A sum of squares for three coupled anharmonic coordinates

(a) A particle in three dimensions has H = −∇² + V with V = x⁴/2 − 2x²z² + 4y⁴ + y²z²/2 + 4z⁴ + 9z² (ħ²/2m = 1). E₀ is its lowest energy. Enclose E₀ between a sum of squares and a Gaussian.
(b) As in (a), with V = 2x⁴ − 2x²z² + 4y⁴ + y²z²/2 + 4z⁴ + 9z².
(c) As in (a), with V = 4x⁴ − 2x²z² + 4y⁴ + y²z²/2 + 4z⁴ + 9z².

Bounds are rounded outwards (lower ones down, upper ones up). Gaps and percentages come from the rounded numbers as printed.

(a) For any real vector field W, H = ΣAᵢ†Aᵢ + U with Aᵢ = ∂ᵢ + Wᵢ and U = V + div W − |W|². So E₀ ≥ min U.

W = (x, y, z) has div W = 3 and |W|² = x² + y² + z², so
  U = x⁴/2 − 2x²z² + 4y⁴ + y²z²/2 + 4z⁴ − x² − y² + 8z² + 3
    = (1/2)(x² − 2z² − 1)² + 4(y² − 3z²/16 − 1/8)² + (119/64)(z² − 6/119)² + 2y²z² + 6z² + 579/238
and E₀ ≥ 579/238 > 2.43.

W = (x/2, 3y/2, 3z) has div W = 5 and |W|² = x²/4 + 9y²/4 + 9z², so
  U = x⁴/2 − 2x²z² + 4y⁴ + y²z²/2 + 4z⁴ − x²/4 − 9y²/4 + 5
    = (1/2)(x² − 2z² − 1/4)² + 4(y² − 9/32)² + 2(z² − 1/8)² + y²z²/2 + 1183/256
and E₀ ≥ 1183/256 > 4.62.

Upper bound. Let ψ² be Gaussian with variances (α, β, δ) and mean 0, so that its kinetic energy is 1/(4α) + 1/(4β) + 1/(4δ). Here ⟨V⟩ = 3α²/2 − 2αδ + 12β² + βδ/2 + 12δ² + 9δ. With α = 2/5, β = 1/5 and δ = 3/20, E₀ ≤ (5/8 + 5/4 + 5/3) + (6/25 − 3/25 + 12/25 + 3/200 + 27/100 + 27/20) = 1733/300 < 5.78.

So 4.62 ≤ E₀ ≤ 5.78, a gap of 20% of the zero-point energy. Numerically (uncertified) E₀ ≈ 5.675. On the same scale the lower bounds 2.43 and 4.62 miss it by 57% and 19%, and the upper by 1.9%.

(b) W = (3x/2, 3y/2, 3z/2) has div W = 9/2 and |W|² = 9x²/4 + 9y²/4 + 9z²/4, so
  U = 2x⁴ − 2x²z² + 4y⁴ + y²z²/2 + 4z⁴ − 9x²/4 − 9y²/4 + 27z²/4 + 9/2
    = 2(x² − 3z²/4 − 9/16)² + 4(y² − z²/4 − 9/32)² + 21z⁴/8 + x²z² + 5y²z²/2 + 9z²/2 + 909/256
and E₀ ≥ 909/256 > 3.55.

W = (4x/3, 5y/3, 3z) has div W = 6 and |W|² = 16x²/9 + 25y²/9 + 9z², so
  U = 2x⁴ − 2x²z² + 4y⁴ + y²z²/2 + 4z⁴ − 16x²/9 − 25y²/9 + 6
    = 2(x² − z²/2 − 4/9)² + 4(y² − z²/16 − 25/72)² + (223/64)(z² − 34/223)² + y²z² + 30356/6021
and E₀ ≥ 30356/6021 > 5.04.

Upper bound. Here ⟨V⟩ = 6α² − 2αδ + 12β² + βδ/2 + 12δ² + 9δ. With α = 3/10, β = 1/5 and δ = 3/20, E₀ ≤ (5/6 + 5/4 + 5/3) + (27/50 − 9/100 + 12/25 + 3/200 + 27/100 + 27/20) = 1263/200 < 6.32.

So 5.04 ≤ E₀ ≤ 6.32, a gap of 21% of the zero-point energy. Numerically (uncertified) E₀ ≈ 6.226. On the same scale the lower bounds 3.55 and 5.04 miss it by 43% and 19%, and the upper by 1.5%.

(c) W = (2x, 2y, 2z) has div W = 6 and |W|² = 4x² + 4y² + 4z², so
  U = 4x⁴ − 2x²z² + 4y⁴ + y²z²/2 + 4z⁴ − 4x² − 4y² + 5z² + 6
    = 4(x² − 3z²/8 − 1/2)² + 4(y² − 3z²/16 − 1/2)² + (211/64)(z² − 8/211)² + x²z² + 2y²z² + 3z² + 843/211
and E₀ ≥ 843/211 > 3.99.

W = (3x/2, 3y/2, 3z) has div W = 6 and |W|² = 9x²/4 + 9y²/4 + 9z², so
  U = 4x⁴ − 2x²z² + 4y⁴ + y²z²/2 + 4z⁴ − 9x²/4 − 9y²/4 + 6
    = 4(x² − z²/4 − 9/32)² + 4(y² − 9/32)² + (15/4)(z² − 3/40)² + y²z²/2 + 6843/1280
and E₀ ≥ 6843/1280 > 5.34.

Upper bound. Here ⟨V⟩ = 12α² − 2αδ + 12β² + βδ/2 + 12δ² + 9δ. With α = 1/5, β = 1/5 and δ = 3/20, E₀ ≤ (5/4 + 5/4 + 5/3) + (12/25 − 3/50 + 12/25 + 3/200 + 27/100 + 27/20) = 4021/600 < 6.71.

So 5.34 ≤ E₀ ≤ 6.71, a gap of 21% of the zero-point energy. Numerically (uncertified) E₀ ≈ 6.592. On the same scale the lower bounds 3.99 and 5.34 miss it by 39% and 19%, and the upper by 1.8%.